Freezing one spin at a time: a lower bound for carbazole in the Hubbard model

The molecule is C₁₂H₉N, with the SMILES c1ccc2c(c1)[nH]c1ccccc12. Its 13 heavy atoms, numbered in that order, have one π orbital each, and the 15 bonds are 1–2–3–4–5–6, 7–8–…–13, 1–6, 4–13, 5–7 and 8–13. The Hamiltonian is H = −t Σ hᵢⱼ + Σ εᵢnᵢ + U Σ nᵢ↑nᵢ↓, where hᵢⱼ = Σσ (c†ᵢσ cⱼσ + h.c.) hops along a bond. Here t = 1 and U = 6, so energies are in units of t. The site energy εᵢ is −4.5 on nitrogen 7, and 0 elsewhere.

We bound E₀, the lowest energy of this finite lattice model with 14 π electrons, from below using only 13×13 matrices.

Bounds are rounded outwards (lower ones down, upper ones up), unless marked “about”. Gaps and percentages come from the printed numbers.

The Hückel levels are −4.948, −2.169, −1.891, −1.315, −1, −0.873, −0.705, 0.755, 1, 1.106, 1.317, 1.945 and 2.278, so 14 free electrons close a shell below a gap of 1.460. Minimizing the one-body part and the interaction separately gives about −19.80. From above, the best determinant found, which breaks spin symmetry with |n↑ − n↓| up to 0.89, gives −7.633 and a matrix-product state of bond dimension 200 gives E₀ ≤ −8.999, a correlation energy of 1.366.

Every multiplet has a state with seven electrons of each spin. Write H = H↑ + H↓, where H↑ has the up spins' one-body terms and half of the interaction. The down electrons don't move in H↑ (a Falicov–Kimball model), so its minimum is found by freezing them on seven atoms, raising those by 3, and filling the lowest seven levels. H↓ has the same minimum. There are 1,716 patterns, in 868 symmetry classes, and all were bounded in interval arithmetic in 0.08 s. These are the lowest eight and the highest two. A bond is cut if just one of its ends holds a frozen electron.

frozen on | equivalent patterns | bonds cut | moving electrons there | energy ≥
{1, 3, 4, 5, 9, 11, 13} | 2 | 11 | 1.61 | −5.8828
{2, 4, 5, 6, 8, 10, 12} | 2 | 13 | 1.65 | −5.8463
{1, 3, 4, 5, 8, 10, 12} | 2 | 13 | 1.65 | −5.8318
{2, 4, 6, 8, 10, 11, 12} | 2 | 12 | 1.64 | −5.8275
{1, 2, 4, 6, 8, 10, 12} | 2 | 12 | 1.64 | −5.8210
{2, 4, 6, 8, 9, 10, 12} | 2 | 12 | 1.65 | −5.8077
{2, 3, 4, 6, 8, 10, 12} | 2 | 12 | 1.65 | −5.7993
{1, 2, 3, 5, 8, 10, 12} | 2 | 12 | 1.65 | −5.7751
{1, 2, 3, 4, 6, 7, 13} | 2 | 6 | 2.14 | −3.0515
{1, 2, 3, 4, 5, 6, 7} | 2 | 2 | 2.08 | −3.0207

With {1, 3, 4, 5, 9, 11, 13} frozen, the filled levels are −4.852, −0.960, −0.820, −0.318, −0.303, −0.155 and 1.526, and the next is 3.207. Before rounding, the filled levels add up to the table's first energy, so E₀ ≥ 2×(−5.8828) = −11.7656. That closes 74% of the distance from −19.80 to the upper bound and leaves 203% of the correlation energy.

Nothing yet makes the frozen and the moving electrons share one density, as the two spins do at Sᶻ = 0 in any multiplet. Adding Σ wᵢ(nᵢ↑ − nᵢ↓) to H↑ and subtracting it from H↓ leaves H unchanged, and keeps the halves mirror images. A moving electron now pays wᵢ and a frozen one −wᵢ. The table gives mean densities per spin and atom for the pattern above, each rounded on its own, and tuned values of w, with w₁ = 0.

equivalent atoms | frozen | moving | trial state | w
1, 10 | 1/2 | 0.51 | 0.50 | 0
2, 11 | 1/2 | 0.50 | 0.50 | −0.01
3, 12 | 1/2 | 0.56 | 0.50 | −0.03
4, 13 | 1 | 0.38 | 0.51 | −0.05
5, 8 | 1/2 | 0.55 | 0.51 | −0.03
6, 9 | 1/2 | 0.50 | 0.51 | 0.01
7 | 0 | 0.98 | 0.94 | 0.69

lowest patterns now | bonds cut | filled levels' sum ≥ | Σw over the pattern | energy ≥
{1, 3, 4, 5, 9, 11, 13} | 11 | −5.3091 | −0.16 | −5.1491
{2, 4, 6, 7, 8, 10, 12} | 14 | −4.5676 | 0.58 | −5.1476
{2, 4, 6, 8, 9, 10, 12} | 12 | −5.2475 | −0.1 | −5.1475
{1, 2, 4, 6, 8, 10, 12} | 12 | −5.2559 | −0.11 | −5.1459
{2, 4, 6, 8, 10, 11, 12} | 12 | −5.2628 | −0.12 | −5.1428
{2, 4, 5, 6, 8, 10, 12} | 13 | −5.2780 | −0.14 | −5.1380

So E₀ ≥ 2×(−5.1491) = −10.2982, and the gap shrinks by 53%, to 95% of the correlation energy. For other electron numbers N the same steps give:

U | N | a lowest pattern at w = 0 | bonds cut | E₀ ≥ | with tuned w | E₀ ≤ (determinant)
6 | 12 | {1, 2, 4, 5, 8, 12} | 11 | −17.029 | −13.695 | −10.624
6 | 16 | {1, 2, 3, 4, 5, 6, 10, 13} | 5 | −2.024 | −0.545 | 2.648